A ground-state mean from energy bounds: the Ising model in a tilted field on an infinite chain with second-neighbour bonds

Each site has a spin ½ with Pauli matrices X, Y, Z, and a string is a product of these. H is the sum of h over all shifts of the site numbers. Its ground-state energy is e₀ for each copy of h. Enclose ⟨O⟩ in any ground state that those shifts leave unchanged, for
  (a) h = −Z₁Z₂ − Z₁Z₃ − X₁ − Z₁
    O = Z₁
  (b) h = −2Z₁Z₂ − Z₁Z₃ − X₁ − Z₁
    O = X₁
  (c) h = −4Z₁Z₂ − 2Z₁Z₃ − X₁ − Z₁
    O = Z₁Z₂ + Z₁Z₃
  (d) h = −2Z₁Z₂ − 2Z₁Z₃ − 3X₁ − 2Z₁
    O = X₁

Bounds are rounded outwards (lower ones down, upper ones up). Percentages come from the rounded numbers as printed.

(a) For an upper bound, take the state (unnormalized, with Z = 1 on ↑), repeated every two sites:
  7|↑↑⟩ + |↑↓⟩ + |↓↑⟩ on sites 2 and 3, with ⟨X₂⟩ = ⟨X₃⟩ = 14/51, ⟨Z₂⟩ = ⟨Z₃⟩ = 49/51, ⟨Z₂Z₃⟩ = 47/51
A term's mean is the product of its parts' means in the blocks. The terms of h and of its shift by 1 give e₀ ≤ [−(49/51)·(49/51) − (49/51)·(49/51) − 14/51 − 49/51 − 47/51 − (49/51)·(49/51) − 14/51 − 49/51]/2 = −2671/867 ≤ −3.0807.

From here on, consider only states that H's shifts leave unchanged, so that a string and its shifts have the same mean. If K = h + λO has ⟨K⟩ ≥ L in every such state, then in a ground state λ⟨O⟩ is at least L minus the trial energy.

For λ = 1, K = −Z₁Z₂ − Z₁Z₃ − X₁. On any set of mutually anticommuting strings P, Σ⟨P⟩² ≤ 1, because the operator Σ⟨P⟩P has the mean Σ⟨P⟩² and squares to that same number. These inequalities can be added with weights. The weighted sets
  1 × {Z₁Z₂, X₁}
  1 × {Z₁Z₃, X₁}
add up to ⟨Z₁Z₂⟩² + ⟨Z₁Z₃⟩² + 2⟨X₁⟩² ≤ 2. By Cauchy–Schwarz, with each squared coupling divided by its coefficient in that sum,
  ⟨K⟩² ≤ 2·(1 + 1 + 1/2) = 5,
so ⟨O⟩ ≥ (−√5 + 3.0807) ≥ 0.844.

For λ = −4, K = −Z₁Z₂ − Z₁Z₃ − X₁ − 5Z₁. The weighted sets
  5 × {X₁, Z₁}
  1 × {Z₁Z₂, X₁}
  1 × {Z₁Z₃, X₁}
add up to ⟨Z₁Z₂⟩² + ⟨Z₁Z₃⟩² + 7⟨X₁⟩² + 5⟨Z₁⟩² ≤ 7. By Cauchy–Schwarz,
  ⟨K⟩² ≤ 7·(1 + 1 + 1/7 + 25/5) = 50,
so ⟨O⟩ ≤ (√50 − 3.0807)/4 ≤ 0.998.

Hence 0.844 ≤ ⟨O⟩ ≤ 0.998, which is 7.7% of [−1, 1]. Numerically (uncertified, on a ring of 12 sites) ⟨O⟩ ≈ 0.980.

(b) For an upper bound, take the state with Z₁ = Z₂ = 1, repeated every two sites. Only products of the fixed strings have nonzero means, so ⟨Z₁Z₂⟩ = ⟨Z₁Z₃⟩ = ⟨Z₂Z₃⟩ = ⟨Z₂Z₄⟩ = 1, ⟨X₁⟩ = ⟨X₂⟩ = 0. The terms of h and of its shift by 1 give e₀ ≤ [−2 − 1 − 1 − 2 − 1 − 1]/2 = −4.

For λ = 1, K = −2Z₁Z₂ − Z₁Z₃ − Z₁. The weighted sets
  1 × {Z₁}
  2 × {Z₁Z₂}
  1 × {Z₁Z₃}
add up to 2⟨Z₁Z₂⟩² + ⟨Z₁Z₃⟩² + ⟨Z₁⟩² ≤ 4. By Cauchy–Schwarz,
  ⟨K⟩² ≤ 4·(4/2 + 1 + 1) = 16,
so ⟨O⟩ ≥ (−√16 + 4) ≥ 0.000.

For λ = −1, K = −2Z₁Z₂ − Z₁Z₃ − 2X₁ − Z₁. The weighted sets
  1 × {X₁, Z₁}
  2 × {Z₁Z₂, X₁}
  1 × {Z₁Z₃, X₁}
add up to 2⟨Z₁Z₂⟩² + ⟨Z₁Z₃⟩² + 4⟨X₁⟩² + ⟨Z₁⟩² ≤ 4. By Cauchy–Schwarz,
  ⟨K⟩² ≤ 4·(4/2 + 1 + 4/4 + 1) = 20,
so ⟨O⟩ ≤ (√20 − 4) ≤ 0.473.

Hence 0.000 ≤ ⟨O⟩ ≤ 0.473, which is 24% of [−1, 1]. Numerically ⟨O⟩ ≈ 0.143.

(c) For an upper bound, take the uniform mixture with Z₁ = Z₁Z₂ = 1, repeated every two sites. Then ⟨Z₁Z₃⟩ = ⟨Z₂Z₃⟩ = ⟨Z₂Z₄⟩ = ⟨Z₂⟩ = 1, ⟨X₁⟩ = ⟨X₂⟩ = 0. The terms of h and of its shift by 1 give e₀ ≤ [−4 − 2 − 1 − 4 − 2 − 1]/2 = −7.

For λ = 2, K = −2Z₁Z₂ − X₁ − Z₁. The weighted sets
  1 × {X₁, Z₁}
  2 × {Z₁Z₂, X₁}
add up to 2⟨Z₁Z₂⟩² + 3⟨X₁⟩² + ⟨Z₁⟩² ≤ 3. By Cauchy–Schwarz,
  ⟨K⟩² ≤ 3·(4/2 + 1/3 + 1) = 10,
so ⟨O⟩ ≥ (−√10 + 7)/2 ≥ 1.918.

From above we keep the trivial ⟨O⟩ ≤ 2.

Hence 1.918 ≤ ⟨O⟩ ≤ 2.000, which is 2.1% of [−2, 2]. Numerically ⟨O⟩ ≈ 1.988.

(d) For an upper bound, take these blocks side by side, repeated every two sites:
  6|↑⟩ + |↓⟩ on site 1, with ⟨X₁⟩ = 12/37, ⟨Z₁⟩ = 35/37
  6|↑⟩ + |↓⟩ on site 2, with ⟨X₂⟩ = 12/37, ⟨Z₂⟩ = 35/37
The terms of h and of its shift by 1 give e₀ ≤ [−2·(35/37)·(35/37) − 2·(35/37)·(35/37) − 3·(12/37) − 2·(35/37) − 2·(35/37)·(35/37) − 2·(35/37)·(35/37) − 3·(12/37) − 2·(35/37)]/2 = −8822/1369 ≤ −6.4441.

For λ = 2, K = −2Z₁Z₂ − 2Z₁Z₃ − X₁ − 2Z₁. The weighted sets
  1 × {X₁, Z₁}
  1 × {Z₁Z₂, X₁}
  1 × {Z₁Z₃, X₁}
add up to ⟨Z₁Z₂⟩² + ⟨Z₁Z₃⟩² + 3⟨X₁⟩² + ⟨Z₁⟩² ≤ 3. By Cauchy–Schwarz,
  ⟨K⟩² ≤ 3·(4 + 4 + 1/3 + 4) = 37,
so ⟨O⟩ ≥ (−√37 + 6.4441)/2 ≥ 0.180.

For λ = −3, K = −2Z₁Z₂ − 2Z₁Z₃ − 6X₁ − 2Z₁. The weighted sets
  1 × {X₁, Z₁}
  1 × {Z₁Z₂, X₁}
  1 × {Z₁Z₃, X₁}
add up to ⟨Z₁Z₂⟩² + ⟨Z₁Z₃⟩² + 3⟨X₁⟩² + ⟨Z₁⟩² ≤ 3. By Cauchy–Schwarz,
  ⟨K⟩² ≤ 3·(4 + 4 + 36/3 + 4) = 72,
so ⟨O⟩ ≤ (√72 − 6.4441)/3 ≤ 0.681.

Hence 0.180 ≤ ⟨O⟩ ≤ 0.681, which is 25% of [−1, 1]. Numerically ⟨O⟩ ≈ 0.300.